Local energies for a lattice exciton on a pentagonal bipyramid

The bonds ⟨ij⟩ are 1–2, 1–5, 1–6, 1–7, 2–3, 2–6, 2–7, 3–4, 3–6, 3–7, 4–5, 4–6, 4–7, 5–6, 5–7. An electron hops with amplitude −t and a hole with −t′. They have energy U on the same site and V on bonded sites. Enclose the lowest eigenvalue E₀ for
  (a) t = 1; t′ = 4; U = −8; V = −1
  (b) t = 1; t′ = 3 on 1–2, 1–5, 2–3, 3–4, 4–5 and 2 elsewhere; U = −3; V = 0

Bounds are rounded outwards (lower ones down, upper ones up). Percentages come from the rounded numbers as printed.

(a) Let ψ depend on the particles' sites, in the order named. No off-diagonal element is positive, so by Perron–Frobenius some ground state is nonnegative and has every symmetry. Up to the site permutations (1 2 3 4 5), (6 7) and (1 2)(3 5), the amplitudes (with their weights) are ψ₁ on [1,1] (5), ψ₂ on [1,2] (10), ψ₃ on [1,3] (10), ψ₄ on [1,6] (10), ψ₅ on [6,1] (10), ψ₆ on [6,6] (2), ψ₇ on [6,7] (2). The weight w counts the configurations that share an amplitude. H is symmetric for the squared norm Σ wψ², and ⟨H⟩ = Σ wψ(Hψ)/Σ wψ². On the amplitudes, H acts as
  (Hψ)₁ = −8ψ₁ − 10ψ₂ − 8ψ₄ − 2ψ₅
  (Hψ)₂ = −5ψ₁ − ψ₂ − 5ψ₃ − 8ψ₄ − 2ψ₅
  (Hψ)₃ = −5ψ₂ − 5ψ₃ − 8ψ₄ − 2ψ₅
  (Hψ)₄ = −4ψ₁ − 8ψ₂ − 8ψ₃ − 3ψ₄ − ψ₆ − ψ₇
  (Hψ)₅ = −ψ₁ − 2ψ₂ − 2ψ₃ − 9ψ₅ − 4ψ₆ − 4ψ₇
  (Hψ)₆ = −5ψ₄ − 20ψ₅ − 8ψ₆
  (Hψ)₇ = −5ψ₄ − 20ψ₅
The row sums are −28, −21, −20, −25, −22, −33, −25, so E₀ ≥ −33 (Gershgorin).

For any positive ψ, the lowest level is a weighted average of the entry-by-entry ratios Hψ/ψ, as the overlap of ψ with that nonnegative ground state shows. So the least ratio is a lower bound (Barta), while ⟨H⟩ is an upper bound. ψ = (5, 4, 3, 4, 4, 6, 4) gives Hψ = (−120, −84, −75, −98, −95, −148, −100), with ratios of about −24, −21, −25, −24.5, −23.75, −24.67, −25. The least gives E₀ ≥ −25, and ⟨H⟩ = (−3000 − 3360 − 2250 − 3920 − 3800 − 1776 − 800)/(125 + 160 + 90 + 160 + 160 + 72 + 32) ≤ −23.6620.

ψ = (13, 10, 9, 11, 11, 17, 12) gives Hψ = (−314, −230, −205, −266, −266, −411, −275), with ratios of about −24.15, −23, −22.78, −24.18, −24.18, −24.18, −22.92. The least gives E₀ ≥ −266/11 ≥ −24.1819, and ⟨H⟩ = (−20410 − 23000 − 18450 − 29260 − 29260 − 13974 − 6600)/(845 + 1000 + 810 + 1210 + 1210 + 578 + 288) ≤ −23.7256.

ψ = (49, 36, 32, 41, 43, 68, 45) gives Hψ = (−1166, −855, −754, −976, −1024, −1609, −1065), with ratios of about −23.80, −23.75, −23.56, −23.80, −23.81, −23.66, −23.67. The least gives E₀ ≥ −1024/43 ≥ −23.8140, and ⟨H⟩ = (−285670 − 307800 − 241280 − 400160 − 440320 − 218824 − 95850)/(12005 + 12960 + 10240 + 16810 + 18490 + 9248 + 4050) ≤ −23.7450.

Hence −23.8140 ≤ E₀ ≤ −23.7450, a gap of 0.44% of the trial energy's depth below the best unsymmetrized configuration (at −8). Numerically (uncertified) E₀ ≈ −23.7453, so the lower bound has over 99% of the slack.

(b) Now
  (Hψ)₁ = −3ψ₁ − 8ψ₂ − 4ψ₄ − 2ψ₅
  (Hψ)₂ = −4ψ₁ − 4ψ₃ − 4ψ₄ − 2ψ₅
  (Hψ)₃ = −4ψ₂ − 4ψ₃ − 4ψ₄ − 2ψ₅
  (Hψ)₄ = −2ψ₁ − 4ψ₂ − 4ψ₃ − 2ψ₄ − ψ₆ − ψ₇
  (Hψ)₅ = −ψ₁ − 2ψ₂ − 2ψ₃ − 6ψ₅ − 2ψ₆ − 2ψ₇
  (Hψ)₆ = −5ψ₄ − 10ψ₅ − 3ψ₆
  (Hψ)₇ = −5ψ₄ − 10ψ₅
The row sums are −17, −14, −14, −14, −15, −18, −15, so E₀ ≥ −18.

ψ = (5, 4, 4, 4, 5, 6, 5) gives Hψ = (−73, −62, −58, −61, −73, −88, −70), with ratios of about −14.6, −15.5, −14.5, −15.25, −14.6, −14.67, −14. The least gives E₀ ≥ −31/2 = −15.5, and ⟨H⟩ = (−1825 − 2480 − 2320 − 2440 − 3650 − 1056 − 700)/(125 + 160 + 160 + 160 + 250 + 72 + 50) ≤ −14.8116.

ψ = (17, 14, 13, 14, 16, 20, 16) gives Hψ = (−251, −208, −196, −206, −239, −290, −230), with ratios of about −14.76, −14.86, −15.08, −14.71, −14.94, −14.5, −14.375. The least gives E₀ ≥ −196/13 ≥ −15.0770, and ⟨H⟩ = (−21335 − 29120 − 25480 − 28840 − 38240 − 11600 − 7360)/(1445 + 1960 + 1690 + 1960 + 2560 + 800 + 512) ≤ −14.8233.

ψ = (66, 55, 52, 54, 62, 75, 60) gives Hψ = (−978, −812, −768, −803, −922, −1115, −890), with ratios of about −14.82, −14.76, −14.77, −14.87, −14.87, −14.87, −14.83. The least gives E₀ ≥ −461/31 ≥ −14.8710, and ⟨H⟩ = (−322740 − 446600 − 399360 − 433620 − 571640 − 167250 − 106800)/(21780 + 30250 + 27040 + 29160 + 38440 + 11250 + 7200) ≤ −14.8256.

Hence −14.8710 ≤ E₀ ≤ −14.8256, a gap of 0.38% of the trial energy's depth below the best unsymmetrized configuration (at −3). Numerically E₀ ≈ −14.8258, so the lower bound has over 99% of the slack.